An electron in a layer with image forces and a magnetic field: hypervirial bounds

In effective atomic units, H = −½ d²/dz² − 0.25/z + 0.03125(z − 3)² acts in the 1D continuum region 0 < z < 6, with ψ = 0 on both walls. The 1/z term is the attraction to an image charge. A magnetic field B = 0.25 lies in the plane of the walls, and the momentum along them centres its parabola at z = 3. Use moments of the density to locate E, the lowest level, and its force on the wall at z = R = 6, meaning −∂E/∂R at fixed potential.

Bounds, including intermediate ones, are rounded outwards (lower ones down, upper ones up), and the e at which the search starts is rounded down. Gaps come from the printed numbers.

With z = 6x and e = 72E, u = ψ obeys −u″ + Qu = eu, where Q = −3/x + 81/4 − 81x + 81x². Let ∫u² dx = 1 and w = u′(1)². For g(0) = 0, the commutator with g∂ + ∂g gives ⟨Dg⟩ = g(1)w, where Dg = ½g‴ + 2(e − Q)g′ − Q′g. So
  g = x: w = 2e + 3⟨1/x⟩ − 81/2 + 243⟨x⟩ − 324⟨x²⟩
  g = x²: w = 4e⟨x⟩ + 9 − 81⟨x⟩ + 405⟨x²⟩ − 486⟨x³⟩
  g = x³: w = 6e⟨x²⟩ + 3 + 15⟨x⟩ − (243/2)⟨x²⟩ + 567⟨x³⟩ − 648⟨x⁴⟩
  g = x⁴: w = 8e⟨x³⟩ + 12⟨x⟩ + 21⟨x²⟩ − 162⟨x³⟩ + 729⟨x⁴⟩ − 810⟨x⁵⟩
  g = x⁵: w = 10e⟨x⁴⟩ + 30⟨x²⟩ + 27⟨x³⟩ − (405/2)⟨x⁴⟩ + 891⟨x⁵⟩ − 972⟨x⁶⟩
  g = x⁶: w = 12e⟨x⁵⟩ + 60⟨x³⟩ + 33⟨x⁴⟩ − 243⟨x⁵⟩ + 1053⟨x⁶⟩ − 1134⟨x⁷⟩
  g = x⁷: w = 14e⟨x⁶⟩ + 105⟨x⁴⟩ + 39⟨x⁵⟩ − (567/2)⟨x⁶⟩ + 1215⟨x⁷⟩ − 1296⟨x⁸⟩
If Dg > 0 inside and g(1) ≤ 0, the two sides have opposite signs, so no level has that e. Dg is linear in e, so checking two energies excludes all between. The windows below are placed knowing the levels, from local-energy bounds.

The terms 9/32 − 0.1875z + 0.03125z² are at least 0. Removing the wall at z = 6 lowers every level, to the Coulomb level n = 1, so E ≥ −0.25²/(2·1²) = −0.03125. The search therefore starts at e = −3.

g = 10x − 42x² + 6x³ + 110x⁴ − 129x⁵ + 44x⁶ has g(1) = −1 and
  x·Dg = e(20x − 168x² + 36x³ + 880x⁴ − 1290x⁵ + 528x⁶) + 30 − 765x + 7242x² − 22539x³ + 5151x⁴ + (207753/2)x⁵ − 214731x⁶ + 171720x⁷ − 49896x⁸.
At e = −3 that is 30 − 825x + 7746x² − 22647x³ + 2511x⁴ + (215493/2)x⁵ − 216315x⁶ + 171720x⁷ − 49896x⁸, which stays above 2.3 on 0 < x < 1, coming closest near x = 0.08.
At e = 0 that is 30 − 765x + 7242x² − 22539x³ + 5151x⁴ + (207753/2)x⁵ − 214731x⁶ + 171720x⁷ − 49896x⁸, which stays above 0.13 on 0 < x < 1, coming closest near x = 0.49.
This excludes −3 ≤ e ≤ 0.

g = 3x − 11x² + 25x³ − 82x⁴ + 160x⁵ − 140x⁶ + 45x⁷ has g(1) = 0 and
  x·Dg = e(6x − 44x² + 150x³ − 656x⁴ + 1600x⁵ − 1680x⁶ + 630x⁷) + 9 − (291/2)x + 1011x² − (10773/2)x³ + 28725x⁴ − 108273x⁵ + 244755x⁶ − (631395/2)x⁷ + 213435x⁸ − 58320x⁹.
At e = 0 that is 9 − (291/2)x + 1011x² − (10773/2)x³ + 28725x⁴ − 108273x⁵ + 244755x⁶ − (631395/2)x⁷ + 213435x⁸ − 58320x⁹, which stays above 0.35 on 0 < x < 1, coming closest near x = 0.16.
At e = 3 that is 9 − (255/2)x + 879x² − (9873/2)x³ + 26757x⁴ − 103473x⁵ + 239715x⁶ − (627615/2)x⁷ + 213435x⁸ − 58320x⁹, which stays above 0.31 on 0 < x < 1, coming closest near x = 0.45.
This excludes 0 ≤ e ≤ 3.

g = x − 32x² + 51x³ + 192x⁴ − 562x⁵ + 496x⁶ − 146x⁷ has g(1) = 0 and
  x·Dg = e(2x − 128x² + 306x³ + 1536x⁴ − 5620x⁵ + 5952x⁶ − 2044x⁷) + 3 − (351/2)x + 5904x² − (64617/2)x³ + 27951x⁴ + 221763x⁵ − 782484x⁶ + 1109943x⁷ − 739854x⁸ + 189216x⁹.
At e = 14 that is 3 − (295/2)x + 4112x² − (56049/2)x³ + 49455x⁴ + 143083x⁵ − 699156x⁶ + 1081327x⁷ − 739854x⁸ + 189216x⁹, which stays above 1.2 on 0 < x < 1, coming closest near x = 0.66.
At e = 17 that is 3 − (283/2)x + 3728x² − (54213/2)x³ + 54063x⁴ + 126223x⁵ − 681300x⁶ + 1075195x⁷ − 739854x⁸ + 189216x⁹, which stays above 0.24 on 0 < x < 1, coming closest near x = 0.25.
This excludes 14 ≤ e ≤ 17.

Local-energy bounds show that the lowest level is the only one between e = 3 and 14, with the next Δ ≈ 30.9 higher. For each degree of g, linear programs extend chains of excluded windows inwards from those two values until the steps become small, each aimed part of the way to the known level and checked exactly. On what is left, any g with g(1) = 1 puts w between the extremes of Dg.
degree | new windows | e ≥ | e ≤ | gap/Δ | w ≥ | w ≤ | seconds
4 | 0 | 3 | 14 | 0.36 | 0 | 26 | 0.07
6 | 0 | 3 | 14 | 0.36 | 0 | 23 | 0.09
8 | 10 | 3.9 | 8.6 | 0.15 | 9.1 | 15.6 | 0.3
10 | 13 | 4.6 | 5.8 | 0.039 | 10.0 | 11.8 | 0.4
12 | 8 | 4.68 | 5.37 | 0.022 | 10.1 | 11.2 | 0.3
14 | 12 | 4.72 | 5.15 | 0.014 | 10.20 | 10.83 | 0.5
16 | 11 | 4.74 | 5.03 | 0.0094 | 10.22 | 10.66 | 0.6
The best of these give 0.0658 ≤ E ≤ 0.0699, and the force w/(2R³) = w/432 lies between 0.0236 and 0.0247.

The eigenfunction has e ≈ 4.78, ⟨1/x⟩ ≈ 2.720, ⟨x⟩ ≈ 0.4600 and ⟨x²⟩ ≈ 0.2430 (uncertified), so the first relation reads w ≈ 9.56 + 8.16 − 40.50 + 111.78 − 78.73 ≈ 10.3.